An electron in a fourfold-symmetric island with 13 facets

In nm, the crystal is cut out by z ≥ 0, x ≤ 5, x + y ≤ 6 and x + 2z ≤ 7, with their images under x → −x, y → −y and x ↔ y. Bound the lowest eigenvalue λ of the continuum −∇² with hard walls, and the confinement energy 38.1λ/m meV for an effective mass of m = 0.2 electron masses.

Bounds are rounded outwards (lower ones down, upper ones up). Gaps, percentages and energies in meV come from the printed bounds.

facet | copies | corners | area | distance from (0, 0, 3/2) | copies×area/distance
z = 0 | 1 | (−5, −1, 0), (−1, −5, 0), (1, −5, 0), (5, −1, 0), (5, 1, 0), (1, 5, 0), (−1, 5, 0), (−5, 1, 0) | 68 | 3/2 | 136/3
x = 5 | 4 | (5, −1, 0), (5, 1, 0), (5, 1, 1), (5, −1, 1) | 2 | 5 | 8/5
x + y = 6 | 4 | (5, 1, 0), (1, 5, 0), (1, 5, 1), (3, 3, 2), (5, 1, 1) | 6√2 | 3√2 | 8
x + 2z = 7 | 4 | (3, −3, 2), (5, −1, 1), (5, 1, 1), (3, 3, 2), (0, 0, 7/2) | 17√5/2 | 4√5/5 | 85/2

The volume is 34 + 40/3 + 48 + 136/3 = 422/3, and a ball of that volume has a lower level (Faber–Krahn), so λ ≥ 0.9481. A trial state that is constant on scaled copies of the surface gives λ ≤ π²Σ(area/distance)/(3×volume) ≈ π²×97.433/(3×140.67), at most 2.279.

The section at height z has the area S = 68 for 0 ≤ z ≤ 1, 68 + 16z − 16z² for 1 ≤ z ≤ 2 and 196 − 112z + 16z² for 2 ≤ z ≤ 7/2. By Faber–Krahn in the plane it costs at least V = (2.4048255…)²π/S, so the lowest level of −f″ + Vf is a lower bound. With each slab's least V, integrate −f″ + Vf = 1.33f downwards from f(7/2) = 0:

down to z | largest S | V ≥ | −f′/f
3.4 | 0.1600 | 113 | 13.5
3.2 | 1.440 | 12.6 | 4.61
3 | 4.000 | 4.54 | 2.77
2.8 | 7.840 | 2.31 | 1.92
2.6 | 12.96 | 1.40 | 1.40
2.4 | 19.36 | 0.938 | 1.03
2.2 | 27.04 | 0.671 | 0.742
2 | 36.00 | 0.504 | 0.500
1.8 | 44.96 | 0.404 | 0.283
1.6 | 52.64 | 0.345 | 0.079
1.4 | 59.04 | 0.307 | −0.126
1.2 | 64.16 | 0.283 | −0.347
1 | 68.00 | 0.267 | −0.606
0.8 | 68.00 | 0.267 | −0.937
0.6 | 68.00 | 0.267 | −1.42
0.4 | 68.00 | 0.267 | −2.30
0.2 | 68.00 | 0.267 | −4.73
0 | 68.00 | 0.267 | −120

With no node, λ ≥ 1.33. Among states even under x → −x and y → −y, Liu's Crouzeix–Raviart bound (11610 faces) puts the first two levels above 1.52 and 2.65. Given the second, Lehmann–Goerisch turns each Ritz upper bound into a lower one, here with polynomials on 120 tetrahedra:

degree | functions | lower | upper | gap/upper | time
2 | 140 | 1.65 | 1.80 | 8.3% | 20 ms
3 | 492 | 1.7364 | 1.7437 | 0.42% | 60 ms
4 | 1192 | 1.74052 | 1.74146 | 0.054% | 0.1 s
6 | 4116 | 1.74107 | 1.74124 | 0.0098% | 1.2 s

With 1.74107 ≤ λ ≤ 1.74124, the energy is 331.673 to 331.707 meV, of which Faber–Krahn proves 54% and the slices 76%. The lowest level that is odd under x → −x lies in [2.5415, 2.5437], by the same method, so it is 152.44 to 152.91 meV higher.